A strict-correlation bound on the ground state of five electrons hopping on 5 sites of a kagome lattice

A finite lattice model has five spin-½ electrons, at most two per site. Along two unit vectors at 60°, the sites are A (3,0), B (0,1), C (1,1), D (2,1), E (1,2):

       A
  B C D
     E

The Coulomb pair energy 60/r is rounded to w = 60, 35, 30, 23 at squared distances r² = 1, 3, 4, 7. A pair on one site has w = 90. With n_i counting the particles on site i, the Hamiltonian is Ĥ = T + W, where W is the total repulsion and T hops with amplitude −t = −3 along the bonds AD, BC, CD, CE, DE. E₀ is its lowest eigenvalue.

Bounds are rounded outwards (lower ones down, upper ones up). Gaps come from the printed numbers.

The pair energies are
   A  B  C  D  E
A 90 23 35 60 30
B    90 60 30 35
C       90 60 60
D          90 60
E             90

Upper bounds. Without hopping, the best configuration (list of occupied sites) is AABBE, with repulsion 90 + 23 + 23 + 30 + 23 + 23 + 30 + 90 + 35 + 35 = 402, so E₀ ≤ 402. A trial vector from diagonalizing 100 states of least |S_z| gives E₀ ≤ 399.542, with ⟨n⟩ = A 1.93, B 1.96, C 0.05, D 0.08, E 1.00 (rounding makes them total 5.02). Gaps are relative to the 2.458 that hopping gains.

Lower bounds. For any potential u, Ĥ = (T + Σ u_i n_i) + (W − Σ u_i n_i). The first part describes free fermions, and is at least the sum of its lowest filled levels, which are rounded down here. The second is classical, and is at least its minimum over the 51 configurations.
1. Take u = 0. The filled levels sum to −2·6.909 − 2·1.855 + 0.000 = −17.528. The classical minimum is 402, at AABBE. So E₀ ≥ 384.472 (gap 613%).
2. Take the mean field of the trial occupations, Σ_{j≠i} w_ij ⟨n_j⟩ + 45⟨n_i⟩, rounded and shifted: u = (0, 5, 84, 73, 11). The filled levels sum to −2·0.125 + 2·4.883 + 10.725 = 20.241. The classical minimum is 513 − 246 = 267, at ABCCD. So E₀ ≥ 287.241 (gap 4569%).
3. Maximize over u, which is Kohn–Sham theory with the strictly correlated functional, and round: u = (0, 0, 19, 14, 3). The filled levels sum to −2·0.962 − 2·0.440 + 1.883 = −0.921. The classical minimum is 402 − 3 = 399, at AABBE (tied with AABCE and ABBDE). So E₀ ≥ 398.079 (gap 60%).

Before u is rounded, mixtures of the free ground states and of the classical minima share one density, A 1.83, B 1.90, C 0.10, D 0.17, E 1.00 (uncertified). The determinant of the filled levels is itself a trial state, with energy at most 404.4, which is worse than not hopping at all. The gap of 1.463 has two sources: the trial vector lies 1.121 above step 3's sum of levels and 0.342 above its classical minimum. Seven of the vector's likeliest configurations are
configuration | repulsion W | Σu | W − Σu above its minimum | probability
AABBE | 402 | 3 | 0 | 0.879
ABBDE | 416 | 17 | 0 | 0.070
AABCE | 421 | 22 | 0 | 0.041
AABBD | 452 | 14 | 39 | 0.0034
AABBC | 462 | 19 | 44 | 0.0024
ABCDE | 453 | 36 | 18 | 0.0014
AABEE | 416 | 6 | 11 | 0.0010

Changing the hopping, with u optimized anew and each gap relative to that hopping's gain:
t | E₀ ≥, with u = 0 | E₀ ≥, best u | E₀ ≤ | gap
1 | 396.1 | 401.603 | 401.717 | 40%
3 | 384.4 | 398.079 | 399.542 | 60%
10 | 343.5 | 366.70 | 379.84 | 59%
30 | 226.7 | 260.86 | 282.93 | 19%
100 | −182.2 | −139.00 | −112.82 | 5.1%